Lower bounds from spin-reflection positivity for a C₁₂H₁₂ hydrocarbon with one square in the Pariser–Parr–Pople model

The molecule is C₁₂H₁₂, with the SMILES C=CC=CC1=CC=C1C(=C)C=C. Its 12 carbons, numbered in that order, have one π orbital each, and the 12 bonds are 1–2–…–10, 11–12, 5–8 and 9–11. The Hamiltonian is H = −Σ tᵢⱼhᵢⱼ + U Σ nᵢ↑nᵢ↓ + Σ Vᵢⱼ(nᵢ − 1)(nⱼ − 1), where hᵢⱼ = Σσ (c†ᵢσ cⱼσ + h.c.) hops along a bond. The hopping tᵢⱼ is 2.6 eV on 1–2, 3–4, 9–10 and 11–12, 2.2 eV on 2–3, 4–5, 8–9 and 9–11, and 2.4 eV on the other bonds, with U = 11.26 eV. The geometry is idealized as flat, with bonds of 1.4 Å, regular rings, radial bonds from the rings and 120° angles in the chains; 1–2–3–4, 2–3–4–5, 3–4–5–8, 5–8–9–11 and 8–9–11–12 are trans. The last sum has each pair of atoms once. At r Å apart, Vᵢⱼ is Ohno's form U/√(1 + (Ur/14.4)²) rounded to 0.01 eV, which at the shortest distances gives 7.59 eV at 1.40 Å, 6.11 eV at 1.98 Å and 5.25 eV at 2.425 Å.

E(M) is the lowest energy of this finite lattice model with 12 π electrons and Sᶻ = M, that is, with total spin at least M. We certify these energies and the spin gap.

Bounds are rounded outwards (lower ones down, upper ones up), unless marked ≈. Differences and percentages come from the printed numbers, and errors marked < are rounded up.

Atoms 1, 3, 5, 7, 9 and 12 form one sublattice, against six in the other, and we start from half the difference, M = 0. Exchange particles and holes for the down spins, with a sign on one sublattice. A state becomes a 924×924 matrix W, indexed by the occupations a of six up electrons and b of six down holes. H acts as L(W) = TW + WT + D∘W, where T is the spinless hopping, ∘ multiplies entries, and D(a, b) = ½Σᵢⱼ Vᵢⱼ(aᵢ − bᵢ)(aⱼ − bⱼ) with Vᵢᵢ = 11.26 eV. Moving one electron from atom 1 to 2 costs D = 11.26 − 7.59 = 3.67 eV. The matrix V has no eigenvalue below 1.67 eV, so the cross term −a·Vb is minus a Gram matrix.

Replacing a Hermitian W by |W| can't raise that term and changes no other, so some lowest state has W₀ ⪰ 0 (Lieb). If W ≻ 0 and L(W) ⪰ eW, then E(0) tr(W₀W) = tr(W₀L(W)) ≥ e tr(W₀W). This matrix form of Barta's bound needs only 924×924 factorizations for 853,776 amplitudes. The Hückel levels are ±5.567, ±4.153, ±3.670, ±2.100, ±1.823 and 0 (twice) eV. W = 1 has L(W) = 2T, so the lowest six give e ≈ 2×(−17.313) = −34.626 eV. The best determinant found gives −23.43020 eV and a converged Lanczos vector −24.96159 eV. Errors below are measured from the latter, as shares of the correlation energy between the two, 1.53139 eV.

The matrix exp(−βT) is a projected spin-density-wave state, and multiplying its entries by exp(−gD), a Jastrow factor, keeps it positive (β and g are in 1/eV). With tr W² = 1 and δ = 10⁻⁷ added to the diagonal, the largest e and the Rayleigh quotient bracket E(0) (a dash is below −100):

β | g = 0 | g = 0.02 | g = 0.05 | g = 0.07 | g = 0.1
0.3 | [−36, −22.5] | [−27.5, −22.2] | [−26.7, −21.6] | [−27.0, −21.1] | [−27.6, −20.1]
0.5 | [–, −23.6] | [−72, −23.9] | [−28.8, −24.06] | [−25.84, −23.9] | [−26.5, −23.4]
0.7 | [–, −23.3] | [–, −23.96] | [−44, −24.46] | [−28.3, −24.57] | [−26.6, −24.42]
1.5 | [–, −22.6] | [–, −23.4] | [−72, −24.31] | [−52, −24.62] | [−38, −24.74]
3 | [–, −22.4] | [–, −23.3] | [−90, −24.20] | [−76, −24.54] | [−64, −24.70]
10 | [–, −22.4] | [–, −23.3] | [–, −24.20] | [–, −24.53] | [–, −24.70]

The best lower bound here, at β = 0.5 and g = 0.07, errs by 57%, and the best upper bound, at β = 1.5 and g = 0.1, by 14%. The latter state's own lower bound is worse than that of W = 1. Lanczos vectors grown from W = 1 needn't be positive, so δ is tuned for their lower bounds.

steps | least eigenvalue of W | δ | E(0) ≥ | error | E(0) ≤ | error
4 | −0.03 | 0.1 | −29.68 | 308% | −19.893 | 331%
8 | −0.01 | 0.1 | −26.65 | 110% | −24.361 | 39%
12 | −0.02 | 0.1 | −28.49 | 230% | −24.909 | 3.4%
16 | −0.001 | 0.01 | −28.42 | 226% | −24.9576 | 0.26%
24 | −7×10⁻⁵ | 3×10⁻⁴ | −25.20 | 16% | −24.96156 | 0.0020%
32 | −6×10⁻⁶ | 10⁻⁴ | −25.64 | 44% | −24.96159 | <0.0007%

After 104 Lanczos steps, W's eigenvalues begin 0.655, 0.642, 0.143, 0.140 and 0.123, and 42 of the 924 are below 10⁻⁷. With δ = 10⁻⁹ it proves −24.96161 ≤ E(0) ≤ −24.96159 eV, in 15 s. Other sectors go the same way.

M | size of W | free electrons | E(M) ≥ | E(M) ≤ | E(M) − E(M − 1)
0 | 924 | −34.626 | −24.9617 | −24.9615 | –
1 | 792 | −34.626 | −24.6875 | −24.6874 | [0.2740, 0.2743]
2 | 495 | −30.980 | −21.8576 | −21.8575 | [2.8298, 2.8300]
3 | 220 | −26.780 | −18.7476 | −18.7475 | [3.1099, 3.1101]
4 | 66 | −19.440 | −13.4170 | −13.4169 | [5.3305, 5.3307]
5 | 12 | −11.134 | −7.7749 | −7.7748 | [5.6420, 5.6422]
6 | 1 | 0.000 | 0.0000 | 0.0000 | [7.7748, 7.7749]

So the ground state is a singlet, and the lowest state of higher spin is 0.2740 to 0.2743 eV above it, against 0.000 eV for free electrons.